A spin-4 Bose gas with collision energies 8, 7, 0, 4, 4: bounds for all particle numbers

N bosons of spin f = 4 share one spatial mode, so each has 9 states. With n_F the number of pairs of total spin F = 0, 2, 4, 6, 8,
H = 8 n₀ + 7 n₂ + 4 n₆ + 4 n₈.
Bound the ground-state energy E_N for every N, and the energy per pair e = lim 2E_N/N².

Bounds are rounded outwards (lower ones down, upper ones up). Pair fractions are rounded to sum to 1.

The energy per pair is linear in the fractions x_F of pairs with each F, and any condensate bounds it from above. In one Zeeman state the x_F are squared Clebsch–Gordan coefficients, and the energies are about 4 for |4⟩, 4 for |3⟩, 2.741 for |2⟩, 3.930 for |1⟩ and 4.230 for |0⟩. The lowest has x = (0, 0, 45/143, 14/55, 28/65). Among all superpositions of two Zeeman states, the following have the two lowest interior minima. The state √p |4⟩ + √(1 − p) |−2⟩ has 4 p² + (392/143) (1 − p)² + (48/13) p(1 − p), which is 3512/1417 ≤ 2.479 at p = 32/109. The state √p |4⟩ + √(1 − p) |−1⟩ has 4 p² + (562/143) (1 − p)² + (584/143) p(1 − p), which is 4724/1573 ≤ 3.004 at p = 27/55. Varying all 9 amplitudes gives e ≤ 2.434, with x ≈ (0, 0.0462, 0.4262, 0.2263, 0.3013).

For k = 1, …, 8, the rank-k multipole's square, N + 2 Σ R_k(F) n_F with the 6j symbol R_k(F) = 9{4 4 F; 4 4 k}, isn't negative. So G_k = Σ R_k(F) x_F ≥ −1/(N − 1), which tends to 0. Minimizing over the x_F under such conditions bounds e from below. Start from e ≥ 0 at x₄ = 1, and each time impose the violated one that gains most. Bounds come from the unrounded minima.
1. G₅ = (−572 x₀ + 247 x₂ − 166 x₄ + 241 x₆ + 16 x₈)/572 is −0.290 there. Imposing G₅ ≥ 0 gives e ≥ 1.631, at x₄ = 241/407 and x₆ = 166/407. In its place, G₁ (which was −0.50) would give 1.538, G₄ (which was −0.23) would give 1.513 and G₂ (which was −0.15) would give 0.907.
2. G₂ = (1540 x₀ + 883 x₂ − 230 x₄ − 791 x₆ + 784 x₈)/1540 is −0.298 there. Imposing G₂ ≥ 0 gives e ≥ 2.433, at x₂ ≈ 0.273, x₄ ≈ 0.596 and x₆ ≈ 0.131. In its place, G₁ (which was −0.28) would give 2.209.
3. G₁ = (−20 x₀ − 17 x₂ − 10 x₄ + x₆ + 16 x₈)/20 is −0.52 there. Imposing G₁ ≥ 0 gains nothing, but moves the minimum to x₂ ≈ 0.046, x₄ ≈ 0.426, x₆ ≈ 0.226 and x₈ ≈ 0.302.
All 8 now hold. As Σ x_F = 1,
8 x₀ + 7 x₂ + 4 x₆ + 4 x₈ = 348/143 + 7 G₅ + (35/13) G₂ + (1412/143) x₀,
so for every N, (348/143) N(N − 1) − (126/13) N ≤ 2E_N ≤ 2.434 N(N − 1).

Before rounding, the two sides agree within 10⁻⁵, so no condensate beats the best one found by more than that, while the mean over all pair states is 163/45. Unrounded, the best condensate has G₁ ≈ 0, G₂ ≈ 0, G₃ ≈ 0.23, G₄ ≈ 0.0047, G₅ ≈ 0, G₆ ≈ 0.18, G₇ ≈ 0.19, G₈ ≈ 0.067.

At finite N, the bounds on E_N are:
N | ≥ (same certificate) | ≥ (linear program at this N) | ≤ (diagonalization) | ≤ (condensate)
6 | 7.4 | 14.8 | 22.6 | 36.6
8 | 29.3 | 37.4 | 52.6 | 68.2
9 | 43.9 | 52.1 | 67.6 | 87.7
12 | 102.4 | 109.2 | 134.9 | 160.7
16 | 214.4 | 216.3 | 261.5 | 292.1